Projector identities for a valence-bond solid on a graph of six sites and six bonds

H is a sum over bonds i–j of polynomials in x = Sᵢ·Sⱼ (ħ = 1). Enclose its lowest eigenvalue E₀ for
  (a) spins 1, 3/2, 3/2, 1, 1, 1, with 2x on 1–2; 64x³ + 464x² + 974x on 2–3; 2x² + 6x on 3–4, 3–5; x² + 5x on 4–6, 5–6
  (b) spins 1/2, 3/2, 2, 1, 1, 1, with 4x on 1–2; 2x² + 16x on 2–3; x² + 6x on 3–4, 3–5; x² + 3x on 4–6, 5–6
  (c) spins 1/2, 1, 3/2, 1, 1, 1, with x on 1–2; 2x² + 9x on 2–3; 2x² + 9x on 3–4, 3–5; x² + 3x on 4–6, 5–6

Bounds are rounded outwards (lower ones down, upper ones up). Percentages come from the rounded numbers as printed.

(a) On a bond of total spin S, x = [S(S+1) − sᵢ(sᵢ+1) − sⱼ(sⱼ+1)]/2, which gives each term's whole spectrum:
bonds | S | x | term
1–2 | 1/2, 3/2, 5/2 | −5/2, −1, 3/2 | −5, −2, 3
2–3 | 0, 1, 2, 3 | −15/4, −11/4, −3/4, 9/4 | −1005/2, −1001/2, −993/2, 10539/2
3–4, 3–5 | 1/2, 3/2, 5/2 | −5/2, −1, 3/2 | −5/2, −4, 27/2
4–6, 5–6 | 0, 1, 2 | −2, −1, 1 | −6, −4, 6
The least values give E₀ ≥ −5 − 1005/2 + 2·(−4) + 2·(−6) = −1055/2 = −527.5.

Following Affleck, Kennedy, Lieb and Tasaki, split each spin s into 2s spins ½, put m singlets on each bond, and symmetrize each site. A bond then has S ≤ sᵢ + sⱼ − m. Expanding this state in coherent states shows that its ⟨x⟩ is (sᵢ + 1)(sⱼ + 1) times the mean of Ωᵢ·Ωⱼ for unit vectors with the weight Π(1 − Ωᵢ·Ωⱼ)ᵐ. On a bond in no loop, that mean is −m/(m + 2). On a loop of L single bonds it is (u + uᴸ⁻¹)/(1 + 3uᴸ), with u = −1/3. In the valence-bond state,
  1–2: m = 2 and S ≤ 1/2, so x = −5/2 and the term is −5
  2–3: m = 1 and S ≤ 2, so (4x + 15)(4x + 11)(4x + 3) = 64x³ + 464x² + 972x + 495 vanishes and the term is −495 + 2x, with ⟨x⟩ = (5/2)·(5/2)·(−1/3) = −25/12
  3–4, 3–5: m = 1 and S ≤ 3/2, so (2x + 5)(x + 1) = 2x² + 7x + 5 vanishes and the term is −5 − x, with ⟨x⟩ = 2·(5/2)·(−5/14) = −25/14
  4–6, 5–6: m = 1 and S ≤ 1, so (x + 2)(x + 1) = x² + 3x + 2 vanishes and the term is −2 + 2x, with ⟨x⟩ = 2·2·(−5/14) = −10/7
This gives ⟨H⟩ = −5 − 2995/6 + 2·(−45/14) + 2·(−34/7) ≤ −520.3095.

Hence −527.5 ≤ E₀ ≤ −520.3095, a gap of 22% of the combined range of the leftover multiples of x (32). Numerically (uncertified) E₀ ≈ −520.8757, so the lower bound has 92% of the slack.

(b) The spectra are
bonds | S | x | term
1–2 | 1, 2 | −5/4, 3/4 | −5, 3
2–3 | 1/2, 3/2, 5/2, 7/2 | −9/2, −3, −1/2, 3 | −63/2, −30, −15/2, 66
3–4, 3–5 | 1, 2, 3 | −3, −1, 2 | −9, −5, 16
4–6, 5–6 | 0, 1, 2 | −2, −1, 1 | −2, −2, 4
The least values give E₀ ≥ −5 − 63/2 + 2·(−9) + 2·(−2) = −117/2 = −58.5.

In the valence-bond state,
  1–2: m = 1 and S ≤ 1, so x = −5/4 and the term is −5
  2–3: m = 2 and S ≤ 3/2, so (2x + 9)(x + 3) = 2x² + 15x + 27 vanishes and the term is −27 + x, with ⟨x⟩ = (5/2)·3·(−1/2) = −15/4
  3–4, 3–5: m = 1 and S ≤ 2, so (x + 3)(x + 1) = x² + 4x + 3 vanishes and the term is −3 + 2x, with ⟨x⟩ = 2·3·(−5/14) = −15/7
  4–6, 5–6: m = 1 and S ≤ 1, so (x + 2)(x + 1) = x² + 3x + 2 vanishes and the term is −2
This gives ⟨H⟩ = −5 − 123/4 + 2·(−51/7) + 2·(−2) = −1521/28 ≤ −54.3214.

Hence −58.5 ≤ E₀ ≤ −54.3214, a gap of 15% of the combined range of the leftover multiples of x (27.5). Numerically E₀ ≈ −54.9130, so the lower bound has 86% of the slack.

(c) The spectra are
bonds | S | x | term
1–2 | 1/2, 3/2 | −1, 1/2 | −1, 1/2
2–3 | 1/2, 3/2, 5/2 | −5/2, −1, 3/2 | −10, −7, 18
3–4, 3–5 | 1/2, 3/2, 5/2 | −5/2, −1, 3/2 | −10, −7, 18
4–6, 5–6 | 0, 1, 2 | −2, −1, 1 | −2, −2, 4
The least values give E₀ ≥ −1 − 10 + 2·(−10) + 2·(−2) = −35.

In the valence-bond state,
  1–2: m = 1 and S ≤ 1/2, so x = −1 and the term is −1
  2–3: m = 1 and S ≤ 3/2, so (2x + 5)(x + 1) = 2x² + 7x + 5 vanishes and the term is −5 + 2x, with ⟨x⟩ = 2·(5/2)·(−1/3) = −5/3
  3–4, 3–5: m = 1 and S ≤ 3/2, so (2x + 5)(x + 1) = 2x² + 7x + 5 vanishes and the term is −5 + 2x, with ⟨x⟩ = 2·(5/2)·(−5/14) = −25/14
  4–6, 5–6: m = 1 and S ≤ 1, so (x + 2)(x + 1) = x² + 3x + 2 vanishes and the term is −2
This gives ⟨H⟩ = −1 − 25/3 + 2·(−60/7) + 2·(−2) = −640/21 ≤ −30.4761.

Hence −35 ≤ E₀ ≤ −30.4761, a gap of 19% of the combined range of the leftover multiples of x (24). Numerically E₀ ≈ −31.0331, so the lower bound has 88% of the slack.